Proving the ground-state spin of two spin-1/2 ions bridged by a radical ligand as the crystal field varies

The cluster has five orbitals and three electrons, with model parameters in eV:
- ions A and B: orbitals d₁ and d₂ at ε = −4, with d₁ raised by 0.5; U = 8, J = 1
- ligand L: orbital π at ε = −0.5; U = 3
Each atom has Σ εᵢnᵢ + U Σ nᵢ↑nᵢ↓, plus Kanamori's (U − 5J/2)nᵢnⱼ − 2J Sᵢ·Sⱼ + J(c†ᵢ↑c†ᵢ↓cⱼ↓cⱼ↑ + h.c.) for each pair of its orbitals. The hopping −t Σσ (c†ᵢσ cⱼσ + h.c.) has t = 0.5 for A(d₁)–L(π) and B(d₁)–L(π); t = 0.3 for A(d₁)–B(d₁).

Let H(λ) be this Hamiltonian with λ eV added to the levels of A(d₂) and B(d₂). E(S) is the finite model's lowest energy with three electrons and total spin S. Which spin is lowest at each point of 0 ≤ λ ≤ 1?

Lower bounds are rounded down (after a tiny safety margin that can shift even round values), intervals where the spin is proved are rounded inwards, and those that contain a crossing outwards. Percentages come from the printed intervals.

Values on a grid prove nothing in between, but each E is a minimum of functions linear in λ, and so is concave. It therefore lies above the chord through any two lower bounds, between their points, and below the straight line ⟨H(λ)⟩ of any one trial state, whose slope is that state's occupation of the raised orbitals. The lower bounds below come from verified Cholesky factorizations (the numbers of multiplets are 40 for S = 1/2 and 10 for S = 3/2; 0.04 s in all), and the lines from the lowest state at each point, rounded upwards.

λ | E(1/2) ≥ | line above E(1/2) | E(3/2) ≥ | line above E(3/2)
0 | −8.7236 | −8.7235 + 2.0001λ | −8.7557 | −8.7556 + 2.0001λ
0.3 | −8.1236 | −8.7235 + 2.0001λ | −8.1557 | −8.7556 + 2.0001λ
0.38 | −7.9636 | −8.7235 + 2.0001λ | −7.9957 | −8.7556 + 2.0001λ
0.413 | −7.9290 | −8.3426 + 1.0017λ | −7.9297 | −8.7556 + 2.0001λ
0.5 | −7.8419 | −8.3425 + 1.0016λ | −7.7557 | −8.7556 + 2.0001λ
1 | −7.7731 | −7.7746 + 0.0017λ | −7.5001 | −7.4999 + 0.0001λ

The lines above E(1/2) from λ = 0.5 and 1 meet at λ ≈ 0.56796, at a height of −7.7736. The rival chord, under E(3/2), is at −7.7210 there and clears both ends too, so S = 1/2 on that whole interval. The points were chosen one at a time, each near the middle of a long stretch that was still open. Using every interval's chords and the lines from its two ends, they decide this much:

point added | proved | share of the range left open
0 and 1 | S = 3/2 on (0, 0.03); S = 1/2 on (0.79, 1) | 76%
0.5 | S = 3/2 on (0, 0.13); S = 1/2 on (0.42, 1) | 29%
0.3 | S = 3/2 on (0, 0.35); S = 1/2 on (0.42, 1) | 7.0%
0.38 | S = 3/2 on (0, 0.4124); S = 1/2 on (0.4139, 1) | 0.15%
0.413 | S = 3/2 on (0, 0.41355); S = 1/2 on (0.41381, 1) | 0.026%

The quartet and the doublet cross somewhere in 0.41355 ≤ λ ≤ 0.41381. At λ = 0.413 their lines' slopes are 2.0001 and 1.0017, so raising λ favours the doublet.